Weighted cluster bounds for the Kondo–Hubbard model on the square lattice at n = 5/6

Spin-½ electrons move on an infinite two-dimensional lattice. Each site i also has a localized spin ½, labelled i′. The bond vectors, in the lattice basis, are (1,0), (0,1). Each site has four bonds.

  H = −Σ_bonds t T_ij + Σ_sites [U d_i + J_K S_i·S_i′],

with T_ij = Σ_σ (c†_iσ c_jσ + h.c.), n_i = n_i↑ + n_i↓, d_i = n_i↑ n_i↓ and S_i the spin at i. Here t = 1, U = 16 and J_K = 0.5. There are n = 5/6 electrons per site, and e is the ground-state energy per site. How well do clusters of 2 to 6 sites, and stars, bound e from below?

Bounds are rounded outwards (lower ones down, upper ones up), and levels are rounded down unless marked “about”. Unless stated otherwise, gaps and percentages come from the printed numbers.

Single bonds. Sharing each site's terms equally among its bonds writes H as a sum of two-site operators h.
  2 per cell: h = −T_12 + 0.125(S_1·S_1′ + S_2·S_2′) + 4(d_1 + d_2). With N = 0 to 4 electrons the lowest levels are 0, −1/32 − 0.0625√273 ≥ −1.0640, −0.8424, 127/32 − 0.0625√273 ≥ 2.9360 and 8.
A bond holds N = 5/3 on average, and the cheapest mixture has N = 1 and 2, with weights 1/3 and 2/3, so e ≥ 2 × [1/3 × (−1.064) + 2/3 × (−0.8424)] ≥ −1.8326.

Stars. Give each site its own terms, with μ = 2, and half of each of its bonds. Its neighbours then enter through a single orbital 2, with hopping ½√(Σt²).
  Σt² = 4 × 1², so h = −T_12 + 0.5 S_1·S_1′ + 16 d_1 − 2 n_1, with lowest levels 0, −1.1875 − 0.0625√617 ≥ −2.7400, −2.8971, −2.4443 and 12 for N = 0 to 4.
So e ≥ −2.8971 + 2 × 5/6 ≥ −1.2305.

Upper bounds come from trial states. Uncorrelated sites, filled at random so as to minimize just the on-site terms, have energy −0.3125. A Fermi sea among frozen local spins in a quadrupled cell (a net spin of 0.08 per site, densities that differ by up to 0.32 on equivalent sites) gives e ≤ −0.6130. Separate strips holding 3/4 of the bonds, in matrix-product states of bond dimension 120, give e ≤ −0.7472. A gap is the distance from a lower bound to −0.7472, relative to the energy −0.3125 + 0.7472 = 0.4347 gained over the uncorrelated sites.

Anderson's clusters. Averaging a ground state over the lattice's symmetries keeps its energy and gives equivalent terms equal means. So if a cluster operator h has the same total coefficient, for each type of term, as one cell of H − μ Σ n_i, then e − (5/6)μ = ⟨h⟩, which is at least the lowest level λ of h over all sectors of particle number and Sᶻ. Each bound has its own best μ, and a cluster's means refer to a mixture of the lowest states of h with the right density. The table gives the lower bound on e when each total is shared equally, and when the shares are optimized. Sites are named by position, so 10 is the site at (1,0).
row | sites | shape | bonds | largest sector | equal weights | optimized | gap | seconds
(a) | 00 01 10 | path | 2 | 56 | −1.5296 | −1.4592 | 164% | 0.1
(b) | 00 01 10 11 | 4-ring | 4 | 346 | −1.1297 | −1.1297 | 88% | 0.1
(c) | 00 01 02 11 | star | 3 | 346 | −1.4081 | −1.2132 | 107% | 0.3
(d) | 00 01 02 10 11 | 4-ring, one dangling site | 5 | 2252 | −1.1742 | −1.0912 | 79% | 3
(e) | 01 10 11 12 21 | star | 4 | 2252 | −1.3743 | −1.0913 | 79% | 2
(f) | 00 01 02 10 11 12 | two 4-rings | 7 | 15184 | −1.0791 | −1.0390 | 67% | 49
(g) | 01 02 10 11 12 21 | 4-ring, two dangling sites | 6 | 15184 | −1.2114 | −1.0371 | 67% | 70
With equal weights (d), (e) and (g) each lose to some smaller cluster. At equal size, optimized (g) beats (f) despite having fewer bonds.

Number the sites as listed, from 1. Row (a) has bonds 12 13. Its optimized weights, at μ = 2.42, round to
  h = −2(T_12 + T_13)/2 + 0.5 S_1·S_1′ + 8.02 d_1 + 7.98(d_2 + d_3)/2 − 1.11 n_1 − 1.31(n_2 + n_3)/2.
With 0, 1, 2, … electrons the lowest levels are about 0.00, −2.54, −3.476, −3.475, −0.45, 3.42, 11.16. The proved minimum gives e ≥ −3.4764 + 2.42 × 5/6 ≥ −1.4598. A separate certificate, not shown, has less rounded coefficients, and its own minimum over all particle numbers gives −1.4592.

Row (c) has bonds 12 23 24. Its optimized weights, at μ = 2.26, round to
  h = −2(T_12 + T_23 + T_24)/3 + 0.03(S_1·S_1′ + S_3·S_3′ + S_4·S_4′)/3 + 0.47 S_2·S_2′ + 7.3(d_1 + d_3 + d_4)/3 + 8.7 d_2 − 0.91(n_1 + n_3 + n_4)/3 − 1.35 n_2.
The levels are about 0.00, −2.35, −2.94, −3.097, −3.096, −1.07, 0.97, 3.55, 11.48. The proved minimum gives e ≥ −3.0967 + 2.26 × 5/6 ≥ −1.2134. A separate certificate with less rounded coefficients gives −1.2132.

Row (d) has bonds 12 14 23 25 45. In its certificate, at μ = 2.08, h is the sum over rows of the coefficient times the average of the operators.
operators | equal share | mean at equal shares (uncertified) | optimized coefficient, rounded
T_ij, total −2:
  T_12, T_25 | 2/5 | 0.64 | −1.03
  T_14, T_45 | 2/5 | 0.55 | −0.73
  T_23 | 1/5 | 0.71 | −0.24
S_i·S_i′, total 0.5:
  S_1·S_1′, S_5·S_5′ | 2/5 | −0.44 | 0.12
  S_2·S_2′ | 1/5 | −0.16 | 0.29
  S_3·S_3′ | 1/5 | −0.52 | 0
  S_4·S_4′ | 1/5 | −0.48 | 0.09
d_i, total 16:
  d_1, d_5 | 2/5 | 0.02 | 7.17
  d_2 | 1/5 | 0.02 | 5.1
  d_3 | 1/5 | 0.01 | 0.79
  d_4 | 1/5 | 0.02 | 2.94
n_i, total −2.08:
  n_1, n_5 | 2/5 | 0.85 | −0.9
  n_2 | 1/5 | 0.72 | −0.67
  n_3 | 1/5 | 0.88 | −0.1
  n_4 | 1/5 | 0.86 | −0.41
The levels are about 0.00, −1.55, −2.47, −2.76, −2.829, −2.823, −2.11, 0.35, 3.36, 6.87, 11.84. The proved minimum gives e ≥ −2.8290 + 2.08 × 5/6 ≥ −1.0957. A separate certificate with less rounded coefficients gives −1.0912. Equal weights let ⟨S_2·S_2′⟩ exceed ⟨S_3·S_3′⟩ by 0.36, and the optimum brings both to about −0.39.

Reweighting (d) gains 0.0830, or 19% of its gap at equal weights. By the unrounded bounds of separate runs, reweighting only S_i·S_i′ gives 40% of that gain, only n_i gives 18%, only d_i gives 10% and only T_ij gives 5%. Reweighting all but S_i·S_i′ gives 72%, all but n_i gives 58%, all but d_i gives 64% and all but T_ij gives 74%.

The gap 0.3440 of (d) splits among the terms of H by the difference of their uncertified means:
term | coefficient per site | mean in the bound | in the best trial state | part of the gap
T_ij | −2 | 0.57589 | 0.27483 | 0.602
S_i·S_i′ | 0.5 | −0.38663 | −0.53729 | −0.075
d_i | 16 | 0.01587 | 0.00444 | −0.183

Result: −1.0371 ≤ e ≤ −0.7472, a gap of 67%. The lower bound comes from row (g), by a separate certificate that is not shown. The best mean-field energy found, −0.6130, is too high by 0.1342 to 0.4241.